Two charged anyons with statistics parameter 3/4 in a trap, between two solvable couplings

Two anyons in a plane gain the phase exp(iπα), α = 3/4, on exchange, and their wavefunction vanishes at contact. They have H = ½(p₁² + p₂² + r₁² + r₂²) + V in oscillator units, with V = 14/r at distance r. E is the lowest level with relative angular momentum −2 + α and an unexcited centre of mass.

Bounds are rounded outwards (lower ones down, upper ones up), and λ's fraction of the way between the solvable couplings is rounded down. Relative errors come from the printed numbers.

Write the state as f(r) times the free r^(5/4) exp(−r²/4). On f, H = 13/4 + K + V, and means ⟨…⟩ have the weight r^(7/2) exp(−r²/2). Here Krᵏ = k rᵏ − k(k + 5/2) rᵏ⁻². With V = λ/r and ε = E − 13/4, f = Σcₖrᵏ needs k(k + 5/2)cₖ = λcₖ₋₁ + (k − 2 − ε)cₖ₋₂, with c₀ = 1.

To end at degree 5 the series needs ε = 5, and then c₁ = (2/7)λ, c₂ = −5/9 + (2/63)λ², c₃ = −(214/2079)λ + (4/2079)λ³, c₄ = 5/78 − (206/27027)λ² + (2/27027)λ⁴, c₅ = (14593/2027025)λ − (124/405405)λ³ + (4/2027025)λ⁵ and c₆ = −5/3978 + (2311/7952175)λ² − (2/268515)λ⁴ + (4/103378275)λ⁶. The largest zero of c₆, λ ≈ 11.865603, gives the nodeless ground state f ≈ 1 + 3.390r + 3.914r² + 1.993r³ + 0.4579r⁴ + 0.03859r⁵.

To end at degree 6 the series needs ε = 6, and then c₁ = (2/7)λ, c₂ = −2/3 + (2/63)λ², c₃ = −(8/63)λ + (4/2079)λ³, c₄ = 4/39 − (8/819)λ² + (2/27027)λ⁴, c₅ = (88/6825)λ − (8/19305)λ³ + (4/2027025)λ⁵, c₆ = −8/1989 + (664/1044225)λ² − (76/6891885)λ⁴ + (4/103378275)λ⁶ and c₇ = −(11776/46293975)λ + (1856/117515475)λ³ − (128/654729075)λ⁵ + (8/13749310575)λ⁷. The largest zero of c₇, λ ≈ 14.937539, gives likewise f ≈ 1 + 4.268r + 6.417r² + 4.516r³ + 1.607r⁴ + 0.2790r⁵ + 0.01868r⁶.

ε(λ) is concave, being a minimum of linear functions, and λ = 14 lies at least 0.69480 of the way from 11.865603 to 14.937539, so ε ≥ 5 + 0.69480 ≥ 5.6948. The two exact states, used as trial states, give the tangents 5 + 2.134397 × 0.3371571 ≤ 5.7197 and 6 − 0.937539 × 0.3148725 ≤ 5.7048, whose slopes are their means of 1/r. The chord can be rescaled. Give the first problem 0.31 of the relative kinetic energy and 0.287 of the trap, and the second the rest. They use 11.865603(0.31³ × 0.287)^¼ + 14.937539(0.69³ × 0.713)^¼ ≈ 13.9999 of λ, so ε ≥ (29/4)√(0.31 × 0.287) + (33/4)√(0.69 × 0.713) − 9/4 ≥ 5.6991.

At λ = 14 itself, take ε = 5.693, the best from a scan, and stop at degree 6, working with exact coefficients and rounding only for display:
f ≈ 1 + 4r + 5.5897r² + 3.6051r³ + 1.1472r⁴ + 0.16941r⁵ + 0.0084210r⁶
(K + V − 5.693)f ≈ 0.0004929r⁵ + 0.002585r⁶.
Both are positive, so Barta gives ε ≥ 5.693.
With 5.819 and degree 5:
f ≈ 1 + 4r + 5.5757r² + 3.5626r³ + 1.0994r⁴ + 0.14261r⁵
(K + V − 5.819)f ≈ −0.003159r⁴ − 0.1168r⁵.
Their signs differ everywhere, so the mean energy is lower and ε ≤ 5.819.

⟨Krᵏ⟩ = 0 and ⟨r⟩ = μ = √2 Γ(11/4)/Γ(9/4) ≈ 2.007553 give ⟨r²⟩ = 9/2, ⟨r³⟩ = (11/2)μ, ⟨r⁴⟩ = 117/4, ⟨r⁵⟩ = (165/4)μ, ⟨r⁶⟩ = 1989/8, ⟨r⁷⟩ = (3135/8)μ and ⟨r⁸⟩ = 41769/16, and so on. So Barta's unrounded f has ⟨f²⟩ ≈ 34360, mean 5.693 + 0.00893730 and variance 2.145×10⁻⁵. The series ends at degree 7 with one change of sign at λ ≈ 12.50, where the second level is therefore at least 7, and it rises with λ, so Temple subtracts 2.145×10⁻⁵/(7 − 5.70193730).

Against the estimate ε ≈ 5.70192528 from 14 powers:
method | ε | relative error
chord | ≥ 5.6948 | 0.12%
rescaled chord | ≥ 5.6991 | 0.050%
series of degree 6 | ≥ 5.693 | 0.16%
Temple | ≥ 5.7019207 | 8.0×10⁻⁵%
better tangent | ≤ 5.7048 | 0.050%
series of degree 5 | ≤ 5.819 | 2.1%
mean of Barta's f | ≤ 5.701938 | 0.00022%
Hence 8.9519207 ≤ E ≤ 8.951938.